Free energy of the Blume–Emery–Griffiths model on the Union Jack lattice

The infinite Union Jack lattice has sites A and B in each cell (x,y). The bonds are A–A(1,0), A–A(0,1), A–B, A–B(−1,0), A–B(0,−1), A–B(−1,−1) and their translates, where a bare letter means cell 0. Each site has a spin σ = +1, 0 or −1. The Boltzmann weight has a factor (5/4)^(σᵢσⱼ) · (4/3)^(σᵢ²σⱼ²) for each bond and (1/6)^(σᵢ²) for each site. Z sums these weights on a box of N sites with free boundaries. Bound p = lim (ln Z)/N, which is −βf per site.

Bounds are rounded outwards (lower ones down, upper ones up). Gaps and percentages come from the printed numbers.

Give the states +, 0, − independent probabilities (2/9, 5/9, 2/9) on A; (2/11, 7/11, 2/11) on B. By Gibbs–Bogoliubov, p is at least any state's entropy plus its mean log weight, here 0.9513 + 0.5208 ln(4/3) + (40/99) ln(1/6), so p ≥ 0.3771.

Order the sites by y, then x, then letter, and write the weight as a product of one factor W per site, which depends on that site and on a few earlier ones, its shield. Summing over the last site turns its W into a number R(shield), and so on backwards, so each site multiplies Z by between min R and max R. Moving a positive factor from some sites in one W to their translates in another leaves p unchanged, and can make R more even. Each site is numbered 0, and its shield 1, 2, … is the first k of its list, but always includes those before the semicolon, with which it interacts.
A: B(−1,0), A(−1,0), B(0,−1), A(0,−1), B(−1,−1); B(1,−1), A(1,−1), B(2,−1)
B: A; B(−1,0), B(1,−1), A(1,−1), B(0,−1), B(2,−1), A(2,−1), B(−2,0)
Shield states are listed up to reversing all spins.

With nothing moved, only the sites that interact with site 0 matter.
A: W = (5/4)^(σ₀σ₁ + σ₀σ₂ + σ₀σ₃ + σ₀σ₄ + σ₀σ₅) · (4/3)^(σ₀²σ₁² + σ₀²σ₂² + σ₀²σ₃² + σ₀²σ₄² + σ₀²σ₅²) · (1/6)^(σ₀²). The 122 sums run from R(00000) = 2×0.1667 + 1 ≈ 1.333 to R(+++++) = 2.143 + 1 + 0.230 = 3.373.
B: W = (5/4)^(σ₀σ₁) · (4/3)^(σ₀²σ₁²) · (1/6)^(σ₀²), so R(+) = 5/18 + 1 + 8/45 = 131/90, R(0) = 2×1/6 + 1 = 4/3.
Hence, rounding outwards, 1.333 × 4/3 ≤ e^(2p) ≤ 3.374 × 131/90, and 0.287 ≤ p ≤ 0.796.

At k = 1, move factors from 5 of A to 0 of B; 1 of B to 0 of A; 1,2 of A to 0,1 of B and 3,4 of A to 0,1 of B.
A: W = (5/4)^(σ₀σ₁ + σ₀σ₂ + σ₀σ₃ + σ₀σ₄ + σ₀σ₅) · (4/3)^(σ₀²σ₁² + σ₀²σ₂² + σ₀²σ₃² + σ₀²σ₄² + σ₀²σ₅² − σ₁²σ₂² − σ₃²σ₄²) · (1/6)^(σ₀²) · (6/7)^(σ₅²) · (7/5)^(σ₀²). The 122 sums run from R(++00−) = 0.4444 + 0.6429 + 0.2844 ≈ 1.372 to R(+++++) = 1.447 + 0.482 + 0.155 = 2.084.
B: W = (5/4)^(σ₀σ₁) · (4/3)^(3σ₀²σ₁²) · (1/6)^(σ₀²) · (7/6)^(σ₀²) · (5/7)^(σ₁²), so R(+) = 0.412 + 0.714 + 0.263 = 1.389, R(0) = 2×0.1944 + 1 ≈ 1.389.
Hence, rounding outwards, 1.371 × 1.388 ≤ e^(2p) ≤ 2.085 × 1.390, and 0.321 ≤ p ≤ 0.533.

Next, arbitrary moved factors are optimized for each side separately, the lower one by a local search. The upper bound is then the Markov entropy decomposition, which replaces the entropy per site by that of a site given its shield. Gaps are relative to Δ = p − 0.2877, the gain over uniformly random states, which is 0.119 at the midpoint of the best bounds.
k | shield states | p ≥ | p ≤ | gap/Δ | time
1 | 124 | 0.389 | 0.446 | 48% | 0.3 s
2 | 127 | 0.390 | 0.432 | 35% | 0.3 s
3 | 136 | 0.392 | 0.431 | 33% | 0.3 s
4 | 163 | 0.394 | 0.428 | 29% | 0.3 s
5 | 244 | 0.397 | 0.420 | 19% | 0.4 s
6 | 730 | 0.399 | 0.419 | 17% | 1 s
7 | 2,188 | 0.4030 | 0.4090 | 5.0% | 8 s
8 | 6,562 | 0.4036 | 0.4088 | 4.4% | 29 s

Adding A(1,−1) for A and A(2,−1) for B at k = 7 divides the gap by 3.3, while adding B(1,−1) for B at k = 3 removes 7.1% of it. The Bethe approximation, 0.4008, lies 2.4% of Δ below the best lower bound. At k = 5, the upper bound is 0.796 with nothing moved, 0.494 with one-site factors, 0.422 with pairs and 0.420 with triples, as with all factors.

The local distribution that attains the k = 8 upper bound has, uncertified, ⟨σᵢσⱼ⟩ = 0.088, ⟨σᵢ²σⱼ²⟩ = 0.258 and ⟨σᵢ²⟩ = 0.462, against 0, 0.174 and 0.404 in the product state. With the weight (1/6)^(σᵢ²) changed to w^(σᵢ²), w = 5/36 gives p ≤ 0.3320 and w = 1/5 gives p ≤ 0.5008. As p is convex in ln w, with slope ⟨σᵢ²⟩, chords to p ≥ 0.4036 prove 0.39 ≤ ⟨σᵢ²⟩ ≤ 0.54, averaged over sites.